A sum of squares for a multi-spin Ising model in a transverse field on an infinite ladder with crossed diagonals

Each site has a spin ½ with Pauli matrices X, Y, Z, and a string is a product of these. H is the sum of h over all shifts of the site numbers by multiples of 2. Enclose the ground-state energy per cell, e₀, for
  (a) h = −Z₁Z₂Z₃ − Z₁Z₂Z₄ − Z₁Z₃Z₄ − Z₂Z₃Z₄ − X₁ − X₂
  (b) h = −2Z₁Z₂Z₃ − 2Z₁Z₂Z₄ + Z₁Z₃Z₄ + Z₂Z₃Z₄ − 3X₁ − 3X₂

Bounds are rounded outwards (lower ones down, upper ones up). Unless stated otherwise, percentages come from the rounded numbers as printed.

(a) Giving each term its own lowest eigenvalue, e₀ ≥ −6. The aim is to write the energy as a constant plus squares A†A, whose means cannot be negative. H is unchanged by shifts. Average the ground state over them, and write ≃ between operators that then have equal means. In A†A, two strings with real coefficients leave a cross term only if they commute, and a relative factor i reverses that. Take
  A₁ = 3 − 10Z₃Z₅Z₆ − 2iY₃Z₄Z₅ − 2iY₃Z₄Z₆ + 6iY₃Z₅Z₆ + 4Z₄Z₅ + 4Z₄Z₆ − Z₁Z₄Z₅Z₆ − Z₂Z₄Z₅Z₆
    A₁†A₁ = 187 − 60Z₃Z₅Z₆ − 6Z₁Z₄Z₅Z₆ − 6Z₂Z₄Z₅Z₆ + 40X₃Z₄Z₆ + 40X₃Z₄Z₅ − 120X₃ − 80Z₃Z₄Z₆ − 80Z₃Z₄Z₅ + 20Z₁Z₃Z₄ + 20Z₂Z₃Z₄ + 40Z₅Z₆ − 8Z₁Z₆ − 8Z₂Z₆ − 8Z₁Z₅ − 8Z₂Z₅ + 2Z₁Z₂ ≃ 187 − 40Z₁Z₃Z₄ − 6Z₁Z₄Z₅Z₆ − 6Z₂Z₄Z₅Z₆ + 40X₁Z₂Z₄ + 40X₁Z₂Z₃ − 120X₁ − 80Z₁Z₂Z₄ − 80Z₁Z₂Z₃ + 20Z₂Z₃Z₄ + 42Z₁Z₂ − 8Z₁Z₆ − 8Z₂Z₆ − 8Z₁Z₅ − 8Z₂Z₅
  A₂ = 1 − 10Z₃Z₄Z₅ + 2Z₅ + iY₃ + 3iZ₃Y₄Z₅ + iY₃Z₅Z₆ + 2Z₁Z₅ + 3Z₂Z₅ + Z₅Z₆
    A₂†A₂ = 130 − 20Z₃Z₄Z₅ + 4Z₅ + 4Z₁Z₅ + 6Z₂Z₅ + 4Z₅Z₆ − 40Z₃Z₄ − 20X₃Z₄Z₅ − 60X₄ − 20X₃Z₄Z₆ − 40Z₁Z₃Z₄ − 60Z₂Z₃Z₄ − 20Z₃Z₄Z₆ + 8Z₁ + 12Z₂ + 4Z₆ + 12Z₁Z₂ + 4Z₁Z₆ + 6Z₂Z₆ ≃ 130 − 20Z₁Z₂Z₃ + 12Z₁ + 4Z₁Z₅ + 6Z₂Z₅ − 24Z₁Z₂ − 20X₁Z₂Z₃ − 60X₂ − 20X₁Z₂Z₄ − 40Z₁Z₃Z₄ − 60Z₂Z₃Z₄ − 20Z₁Z₂Z₄ + 16Z₂ + 4Z₁Z₆ + 6Z₂Z₆
  A₃ = 3 − Z₄Z₅Z₆ − Z₁ − Z₂
    A₃² = 12 − 6Z₄Z₅Z₆ − 6Z₁ − 6Z₂ + 2Z₁Z₄Z₅Z₆ + 2Z₂Z₄Z₅Z₆ + 2Z₁Z₂ ≃ 12 − 6Z₂Z₃Z₄ − 6Z₁ − 6Z₂ + 2Z₁Z₄Z₅Z₆ + 2Z₂Z₄Z₅Z₆ + 2Z₁Z₂
Let W = A₁†A₁ + 2A₂†A₂ + 3A₃², and compare it with the energy term by term:
operator | coefficient in W | in 120h
Z₁Z₂Z₃ | −80 + 2·(−20) = −120 | −120
Z₁Z₂Z₄ | −80 + 2·(−20) = −120 | −120
Z₁Z₃Z₄ | −40 + 2·(−40) = −120 | −120
Z₂Z₃Z₄ | 20 + 2·(−60) + 3·(−6) = −118 | −120
X₁ | −120 | −120
X₂ | 2·(−60) = −120 | −120
Z₁Z₄Z₅Z₆ | −6 + 3·2 = 0 | 0
Z₂Z₄Z₅Z₆ | −6 + 3·2 = 0 | 0
X₁Z₂Z₄ | 40 + 2·(−20) = 0 | 0
X₁Z₂Z₃ | 40 + 2·(−20) = 0 | 0
Z₁Z₂ | 42 + 2·(−24) + 3·2 = 0 | 0
Z₁Z₆ | −8 + 2·4 = 0 | 0
Z₂Z₆ | −8 + 2·6 = 4 | 0
Z₁Z₅ | −8 + 2·4 = 0 | 0
Z₂Z₅ | −8 + 2·6 = 4 | 0
Z₁ | 2·12 + 3·(−6) = 6 | 0
Z₂ | 2·16 + 3·(−6) = 14 | 0
1 | 187 + 2·130 + 3·12 = 483 | 0
So 120h ≃ W − 483 − 2Z₂Z₃Z₄ − 4Z₂Z₆ − 4Z₂Z₅ − 6Z₁ − 14Z₂. As ⟨W⟩ ≥ 0 and no string's mean exceeds 1 in size, e₀ ≥ (−483 − 2 − 4 − 4 − 6 − 14)/120 = −4.275.

For an upper bound, start from the uniform mixture with Z₁Z₂Z₃ = Z₁Z₂Z₄ = 1, repeated every two sites. With c = cos θ and s = sin θ, U = exp(iθG/2) has U†PU = cP + i·sPG if P anticommutes with G. Apply U, with all its repeats, in turn for
  G = Y₁Z₂Z₄, c₁ = 40/41, s₁ = −9/41
  G = Z₁Y₂Z₃, c₂ = 40/41, s₂ = −9/41
Only products of the fixed strings have nonzero means in the starting state, so ⟨Z₁Z₂Z₃⟩ = ⟨Z₁Z₃Z₄⟩ = c₁²c₂ = 64000/68921, ⟨Z₁Z₂Z₄⟩ = ⟨Z₂Z₃Z₄⟩ = c₁c₂² = 64000/68921, ⟨X₁⟩ = −s₁c₂² = 14400/68921, ⟨X₂⟩ = −c₁²s₂ = 14400/68921. This gives ⟨h⟩ = −64000/68921 − 64000/68921 − 64000/68921 − 64000/68921 − 14400/68921 − 14400/68921 ≤ −4.1322.

Hence −4.275 ≤ e₀ ≤ −4.1322, a gap of 3.5% of the trial energy's depth below the spectrum's mean (at 0). A ring of 12 sites gives −4.170 (uncertified). Of the unrounded lower bound's slack in that ring, in shares rounded to add up, the squares in turn hold 45%, 46%, 4%, and the leftover terms 5%.

(b) Term by term, e₀ ≥ −12. Average as before. Take
  A₁ = 7 − 7X₂ − 3Z₁Z₂ + 2Z₂Z₅ + 2Z₂Z₆ + 3Z₁Z₂Z₅Z₆
    A₁² = 124 − 98X₂ − 42Z₁Z₂ + 28Z₂Z₅ + 28Z₂Z₆ + 42Z₁Z₂Z₅Z₆ − 10Z₅Z₆ ≃ 124 − 98X₂ − 52Z₁Z₂ + 28Z₂Z₅ + 28Z₂Z₆ + 42Z₁Z₂Z₅Z₆
  A₂ = 7 + 2Z₂Z₃Z₄ − 2Z₃Z₄Z₅ − 4Z₃Z₄Z₆ − 6X₄ + iZ₁Z₂Y₃ − iY₃Z₅Z₆
    A₂†A₂ = 111 + 28Z₂Z₃Z₄ − 28Z₃Z₄Z₅ − 56Z₃Z₄Z₆ − 84X₄ − 8Z₂Z₅ − 16Z₂Z₆ + 4Z₁X₃Z₄ − 4Z₂X₃Z₄Z₅Z₆ + 16Z₅Z₆ − 4Z₁Z₂X₃Z₄Z₅ + 4X₃Z₄Z₆ − 8Z₁Z₂X₃Z₄Z₆ + 8X₃Z₄Z₅ − 2Z₁Z₂Z₅Z₆ ≃ 111 + 28Z₂Z₃Z₄ − 28Z₁Z₂Z₃ − 56Z₁Z₂Z₄ − 84X₂ − 8Z₂Z₅ − 16Z₂Z₆ + 4Z₁X₃Z₄ − 4Z₂X₃Z₄Z₅Z₆ + 16Z₁Z₂ − 4Z₁Z₂X₃Z₄Z₅ + 4X₁Z₂Z₄ − 8Z₁Z₂X₃Z₄Z₆ + 8X₁Z₂Z₃ − 2Z₁Z₂Z₅Z₆
  A₃ = 10 − 3Z₁Z₂Z₃ + 3Z₃Z₅Z₆ − 9X₃ + iZ₂Y₃Z₄ − iY₃Z₄Z₅ − 2iY₃Z₄Z₆
    A₃†A₃ = 205 − 60Z₁Z₂Z₃ + 60Z₃Z₅Z₆ − 180X₃ − 18Z₁Z₂Z₅Z₆ − 6Z₁X₃Z₄ + 6Z₁Z₂X₃Z₄Z₅ + 12Z₁Z₂X₃Z₄Z₆ + 6Z₂X₃Z₄Z₅Z₆ − 6X₃Z₄Z₆ − 12X₃Z₄Z₅ + 18Z₂Z₃Z₄ − 18Z₃Z₄Z₅ − 36Z₃Z₄Z₆ − 2Z₂Z₅ − 4Z₂Z₆ + 4Z₅Z₆ ≃ 205 − 78Z₁Z₂Z₃ + 60Z₁Z₃Z₄ − 180X₁ − 18Z₁Z₂Z₅Z₆ − 6Z₁X₃Z₄ + 6Z₁Z₂X₃Z₄Z₅ + 12Z₁Z₂X₃Z₄Z₆ + 6Z₂X₃Z₄Z₅Z₆ − 6X₁Z₂Z₄ − 12X₁Z₂Z₃ + 18Z₂Z₃Z₄ − 36Z₁Z₂Z₄ − 2Z₂Z₅ − 4Z₂Z₆ + 4Z₁Z₂
Let W = A₁² + 3A₂†A₂ + 2A₃†A₃:
operator | in W | in 120h
Z₁Z₂Z₃ | 3·(−28) + 2·(−78) = −240 | −240
Z₁Z₂Z₄ | 3·(−56) + 2·(−36) = −240 | −240
Z₁Z₃Z₄ | 2·60 = 120 | 120
Z₂Z₃Z₄ | 3·28 + 2·18 = 120 | 120
X₁ | 2·(−180) = −360 | −360
X₂ | −98 + 3·(−84) = −350 | −360
Z₁Z₂ | −52 + 3·16 + 2·4 = 4 | 0
Z₂Z₅ | 28 + 3·(−8) + 2·(−2) = 0 | 0
Z₂Z₆ | 28 + 3·(−16) + 2·(−4) = −28 | 0
Z₁Z₂Z₅Z₆ | 42 + 3·(−2) + 2·(−18) = 0 | 0
Z₁X₃Z₄ | 3·4 + 2·(−6) = 0 | 0
Z₂X₃Z₄Z₅Z₆ | 3·(−4) + 2·6 = 0 | 0
Z₁Z₂X₃Z₄Z₅ | 3·(−4) + 2·6 = 0 | 0
X₁Z₂Z₄ | 3·4 + 2·(−6) = 0 | 0
Z₁Z₂X₃Z₄Z₆ | 3·(−8) + 2·12 = 0 | 0
X₁Z₂Z₃ | 3·8 + 2·(−12) = 0 | 0
1 | 124 + 3·111 + 2·205 = 867 | 0
So 120h ≃ W − 867 − 10X₂ − 4Z₁Z₂ + 28Z₂Z₆. Thus e₀ ≥ (−867 − 10 − 4 − 28)/120 = −7.575.

For an upper bound, start from the state with X₁ = X₂ = 1, repeated every two sites. Apply U, with all its repeats, in turn for
  G = Y₁Z₂Z₄, c₁ = 40/41, s₁ = 9/41
  G = Z₁Y₂Z₃, c₂ = 40/41, s₂ = 9/41
Then ⟨Z₁Z₂Z₃⟩ = c₁²s₂ = 14400/68921, ⟨Z₁Z₂Z₄⟩ = s₁c₂² = 14400/68921, ⟨Z₁Z₃Z₄⟩ = ⟨Z₂Z₃Z₄⟩ = 0, ⟨X₁⟩ = c₁c₂² = 64000/68921, ⟨X₂⟩ = c₁²c₂ = 64000/68921. This gives ⟨h⟩ = −2·(14400/68921) − 2·(14400/68921) − 3·(64000/68921) − 3·(64000/68921) ≤ −6.4073.

Hence −7.575 ≤ e₀ ≤ −6.4073, a gap of 18% of the trial energy's depth below the spectrum's mean (at 0). A ring of 12 sites gives −6.606. The squares hold 22%, 37%, 14%, and the leftover terms 27%.